Energy bounds for the spin-½ XX–Heisenberg chain with bonds from the substitution A → AAB, B → BAA

An infinite chain has spins Sₙ of length ½ (ħ = 1). A bond of type A adds SˣₙSˣₙ₊₁ + SʸₙSʸₙ₊₁ to H, and one of type B adds 0.25 Sₙ·Sₙ₊₁. The letters are those of the infinite word that A → AAB, B → BAA generates. Bound the ground-state energy per site, e.

Bounds are rounded outwards (lower ones down, upper ones up). Gaps come from the printed bounds.

The word begins AABAABBAAAABAABBAABAAAAB. The letter counts transform by [[2, 2], [1, 1]], with leading eigenvalue 3, so A and B have frequencies 2/3 and 1/3. Counting longer words in the substituted ones gives theirs likewise. Share each term equally among the windows of three spins that hold it. H is the sum of the windows' operators, so e is at least the mean of their lowest levels.

bonds | frequency | operator | lowest level
AA | 5/12 | 0.5 (Sˣ₁Sˣ₂ + Sʸ₁Sʸ₂) + 0.5 (Sˣ₂Sˣ₃ + Sʸ₂Sʸ₃) | −√2/4 ≈ −0.3536
AB | 1/4 | 0.5 (Sˣ₁Sˣ₂ + Sʸ₁Sʸ₂) + 0.125 S₂·S₃ | −0.2616
BA | 1/4 | 0.125 S₁·S₂ + 0.5 (Sˣ₂Sˣ₃ + Sʸ₂Sʸ₃) | −0.2616
BB | 1/12 | 0.125 S₁·S₂ + 0.125 S₂·S₃ | −0.125

So e ≥ −0.2886.

On four spins equal shares give −0.2975. Shares may depend on the word, if they still add up along the chain. These optimized and rounded ones do better:

bonds | frequency | operator | lowest level
AAA | 1/6 | 0.3 (Sˣ₁Sˣ₂ + Sʸ₁Sʸ₂) + 0.4 (Sˣ₂Sˣ₃ + Sʸ₂Sʸ₃) + 0.3 (Sˣ₃Sˣ₄ + Sʸ₃Sʸ₄) | −√13/10 ≈ −0.3606
AAB | 1/4 | 0.3 (Sˣ₁Sˣ₂ + Sʸ₁Sʸ₂) + 0.5 (Sˣ₂Sˣ₃ + Sʸ₂Sʸ₃) + 0.05 S₃·S₄ | −0.3096
ABA | 1/6 | 0.2 (Sˣ₁Sˣ₂ + Sʸ₁Sʸ₂) + 0.2 S₂·S₃ + 0.2 (Sˣ₃Sˣ₄ + Sʸ₃Sʸ₄) | −0.2403
ABB | 1/12 | 0.2 (Sˣ₁Sˣ₂ + Sʸ₁Sʸ₂) + 0.2 S₂·S₃ + 0.05 S₃·S₄ | −0.1939
BAA | 1/4 | 0.5 (Sˣ₂Sˣ₃ + Sʸ₂Sʸ₃) + 0.3 (Sˣ₃Sˣ₄ + Sʸ₃Sʸ₄) | −√34/20 ≈ −0.2915
BBA | 1/12 | 0.2 S₂·S₃ + 0.2 (Sˣ₃Sˣ₄ + Sʸ₃Sʸ₄) | −0.1747

So e ≥ −0.2812.

On five spins equal shares give −0.2761. These optimized and rounded ones do better:

bonds | frequency | operator | lowest level
AAAA | 1/12 | 0.18 (Sˣ₁Sˣ₂ + Sʸ₁Sʸ₂) + 0.32 (Sˣ₂Sˣ₃ + Sʸ₂Sʸ₃) + 0.32 (Sˣ₃Sˣ₄ + Sʸ₃Sʸ₄) + 0.18 (Sˣ₄Sˣ₅ + Sʸ₄Sʸ₅) | −(9 + √593)/100 ≈ −0.3335
AAAB | 1/12 | 0.18 (Sˣ₁Sˣ₂ + Sʸ₁Sʸ₂) + 0.4 (Sˣ₂Sˣ₃ + Sʸ₂Sʸ₃) + 0.64 (Sˣ₃Sˣ₄ + Sʸ₃Sʸ₄) + 0.11 S₄·S₅ | −0.4691
AABA | 1/6 | 0.1 (Sˣ₁Sˣ₂ + Sʸ₁Sʸ₂) + 0.16 (Sˣ₂Sˣ₃ + Sʸ₂Sʸ₃) + 0.02 S₃·S₄ + 0.02 (Sˣ₄Sˣ₅ + Sʸ₄Sʸ₅) | −0.1068
AABB | 1/12 | 0.1 (Sˣ₁Sˣ₂ + Sʸ₁Sʸ₂) + 0.18 (Sˣ₂Sˣ₃ + Sʸ₂Sʸ₃) + 0.1 S₃·S₄ + 0.05 S₄·S₅ | −0.1622
ABAA | 1/6 | 0.02 (Sˣ₁Sˣ₂ + Sʸ₁Sʸ₂) + 0.02 S₂·S₃ + 0.16 (Sˣ₃Sˣ₄ + Sʸ₃Sʸ₄) + 0.1 (Sˣ₄Sˣ₅ + Sʸ₄Sʸ₅) | −0.1068
ABBA | 1/12 | 0 | 0
BAAA | 1/12 | 0.1 S₁·S₂ + 0.64 (Sˣ₂Sˣ₃ + Sʸ₂Sʸ₃) + 0.4 (Sˣ₃Sˣ₄ + Sʸ₃Sʸ₄) + 0.18 (Sˣ₄Sˣ₅ + Sʸ₄Sʸ₅) | −0.4667
BAAB | 1/6 | 0.1 S₁·S₂ + 0.72 (Sˣ₂Sˣ₃ + Sʸ₂Sʸ₃) + 0.72 (Sˣ₃Sˣ₄ + Sʸ₃Sʸ₄) + 0.11 S₄·S₅ | −0.5832
BBAA | 1/12 | 0.04 S₁·S₂ + 0.1 S₂·S₃ + 0.18 (Sˣ₃Sˣ₄ + Sʸ₃Sʸ₄) + 0.1 (Sˣ₄Sˣ₅ + Sʸ₄Sʸ₅) | −0.1580

So e ≥ −0.2653.

From above, cut the chain into blocks in symmetrized ground states, so that cut bonds average to zero. For example, open blocks have ground energies −0.500 for A, −0.188 for B, −1.118 for AAA, −0.841 for AAB, −1.011 for ABA and −0.703 for ABB. Optimized cuts give e ≤ −0.197 for blocks of up to 2 spins, −0.232 for 4, −0.245 for 6, −0.249 for 8, −0.250 for 10, −0.251 for 12 and −0.251 for 14. With up to six, the main blocks are AAAA (42% of the spins), AAB (33%) and AABAA (17%). After 6 substitutions A and B become blocks of 729 and 729 spins that tile the chain with the frequencies of A and B. On them, matrix-product states of bond dimension 16 have energies of at most −185.20 and −185.32, so the mean energy over the mean length gives e ≤ −0.2541.

In the optimized lower bounds below, each window may pass to the next any operator on their common spins, which can beat the shares printed above. A gap is the distance to −0.2541, as a fraction of |e| ≈ 0.2541.

spins | words | equal shares | gap | optimized | gap | time
3 | 4 | −0.2886 | 14% | −0.2886 | 14% | 0.09 s
4 | 6 | −0.2975 | 17% | −0.280 | 10% | 0.2 s
5 | 9 | −0.2761 | 8.7% | −0.265 | 4.3% | 0.6 s
6 | 12 | −0.280 | 10% | −0.2621 | 3.1% | 2 s

Hence −0.2621 ≤ e ≤ −0.2541. The lower bound comes from the optimized windows of six spins in this table, by a separate certificate that is not printed.